A ground-state bootstrap for the XXZ chain in a transverse field

Each site n ∈ ℤ has a spin ½, with Pauli matrices Xₙ, Yₙ, Zₙ, and

H = Σₙ [YₙYₙ₊₁ + ZₙZₙ₊₁ + 0.5 XₙXₙ₊₁ − Zₙ].

Without a trial state, bound ⟨XₙXₙ₊₁⟩ and the energy per site, e, in every translation-invariant ground state.

Bounds are rounded outwards (lower ones down, upper ones up). Widths and percentages come from the printed bounds.

A ground state is stationary and no local operator A can lower its energy, so ⟨[H, A]⟩ = 0 and ⟨A†[H, A]⟩ ≥ 0. Here

[H, Xₙ] = 2i(−Yₙ − Yₙ₋₁Zₙ + Zₙ₋₁Yₙ + YₙZₙ₊₁ − ZₙYₙ₊₁),
[H, Yₙ] = 2i(Xₙ + 0.5Xₙ₋₁Zₙ − Zₙ₋₁Xₙ − XₙZₙ₊₁ + 0.5ZₙXₙ₊₁),
[H, Zₙ] = 2i(−0.5Xₙ₋₁Yₙ + Yₙ₋₁Xₙ + XₙYₙ₊₁ − 0.5YₙXₙ₊₁).

A semidefinite program over locally translation-invariant density matrices on three spins gives only ⟨XₙXₙ₊₁⟩ ≥ −1. Each line adds one equation, or the real part of one inequality, rescaled and with its strings translated to the origin. It was picked for its gain and brevity, from up to 12 violated ones tried at that step. Its value at the previous optimum and the program's new bound follow. Any last steps that gained almost nothing are left out.
- A = X₁ − 2X₂ − 2iY₁Z₂: ⟨13Z₁ + 8X₁X₂ − 22Y₁Y₂ − 22Z₁Z₂ − 8Y₁Y₃ − 4Z₁Z₃⟩ ≥ 12 (was −8.00), and now ⟨XₙXₙ₊₁⟩ ≥ −0.885.
- A = X₁Y₂: ⟨Z₁ − 2X₁X₂ + 2Y₁Y₂ + 2X₁X₂Z₃ − X₁Z₂X₃ + 2Y₁Z₂Y₃ − 2Z₁Y₂Y₃⟩ = 0 (was 1.48), and now ⟨XₙXₙ₊₁⟩ ≥ −0.872.

Starting afresh from ⟨XₙXₙ₊₁⟩ ≤ 1:
- A = Z₁ − 2Z₂ + 2iY₁X₂: ⟨8Z₁ − 13X₁X₂ − 20Y₁Y₂ − 2X₁X₃ − 8Y₁Y₃⟩ ≥ 10 (was −15.00), and now ⟨XₙXₙ₊₁⟩ ≤ 0.363.
- A = 2Y₁ + Y₁Z₂ − iZ₁X₂: ⟨Z₁ − 14X₁X₂ − 2Y₁Y₂ − 16Z₁Z₂ − 4X₁X₃ − 2X₁X₂Z₃ + X₁Z₂X₃ + 2Y₁Z₂Y₃ + 2Z₁Y₂Y₃ − 8Z₁Z₂Z₃⟩ ≥ 4 (was −18.98), and now ⟨XₙXₙ₊₁⟩ ≤ 0.165.
- A = Y₁ − Y₂ − iZ₁X₂: ⟨5Z₁ − 5X₁X₂ + Y₁Y₂ − 7Z₁Z₂ − X₁X₃ − 2Z₁Z₃⟩ ≥ 3 (was −2.83), and now ⟨XₙXₙ₊₁⟩ ≤ 0.098.
- A = X₁X₂ + Y₁Y₂ + Z₁Z₂: ⟨X₁X₂ + 2Y₁Y₂ + 2Z₁Z₂ − X₁X₃ − 2Y₁Y₃ − 2Z₁Z₃⟩ ≤ 0 (was 1.52), and now ⟨XₙXₙ₊₁⟩ ≤ 0.045.

Starting afresh from e ≤ 2.049:
- A = 2X₁X₂ + iX₁Y₂ + iY₁X₂: ⟨24Z₁ − 11Y₁Y₂ − 20Z₁Z₂ − 4Z₁Z₃ + 4Y₁Y₂Z₃ + 4Z₁Y₂Y₃ + 8Z₁Z₂Z₃⟩ ≥ 8 (was −57.88), and now e ≤ 0.276.
- A = 2Z₂ − Y₁Y₂ + 2Z₁Z₂: ⟨Z₁ − 11X₁X₂ − 14Y₁Y₂ − 2Z₁Z₂ − 4X₁X₃ − X₁Z₂X₃ − 2Y₁Y₂Z₃ − 2Y₁Z₂Y₃ − 2Z₁X₂X₃ − 8Z₁Y₂Y₃⟩ ≥ 0 (was −29.34), and now e ≤ 0.041.
- A = 2X₁ + 2X₁Z₂ + iZ₁Y₂: ⟨2Z₁ + 3X₁X₂ + 20Y₁Y₂ + 10Z₁Z₂ + 4Y₁Y₃ − X₁Z₂X₃ + 6Y₁Y₂Z₃ − 2Y₁Z₂Y₃ − 2Z₁X₂X₃ + 8Z₁Z₂Z₃⟩ ≤ −4 (was 12.50), and now e ≤ −0.096.

The state may be averaged over complex conjugation and over the Pauli strings that commute with H, which settles many equations. With the remaining ones that fit the window (for single strings A within it), and the inequalities of all A on k adjacent spins, the bounds are as follows. Widths are those of e, relative to the estimate |e| ≈ 1.55991 from the trial state below.

spins | k | equations | ⟨XₙXₙ₊₁⟩ | e | width / |e| | time
3 | 2 | 2 | −0.783 to −0.153 | −1.759 to −0.965 | 51% | 0.08 s
4 | 3 | 10 | −0.595 to −0.351 | −1.689 to −1.278 | 26% | 0.3 s
5 | 3 | 44 | −0.554 to −0.395 | −1.641 to −1.337 | 19% | 0.6 s
6 | 3 | 184 | −0.539 to −0.408 | −1.610 to −1.353 | 16% | 6 s

A matrix-product state of bond dimension 32 has ⟨XₙXₙ₊₁⟩ = −0.4954 and proves e ≤ −1.55991. On six spins:

conditions | ⟨XₙXₙ₊₁⟩
equations only | −0.673 to 0.558
equations, k = 1 | −0.673 to 0.323
equations, k = 2 | −0.586 to −0.244
equations, k = 3 | −0.539 to −0.408
e ≤ −1.55991 only | −0.660 to −0.389
equations, k = 3, e ≤ −1.55991 | −0.539 to −0.467

The interval from commutators, of width 0.131, is 2.1 times narrower than the one from the trial energy, of width 0.271. On six spins positivity alone gives e ≥ −1.610, and commutators add nothing to these digits. Without a trial state, the best bounds are −0.539 ≤ ⟨XₙXₙ₊₁⟩ ≤ −0.408 and −1.610 ≤ e ≤ −1.353. They come from the first table's row for six spins. The programs' certificates are not printed.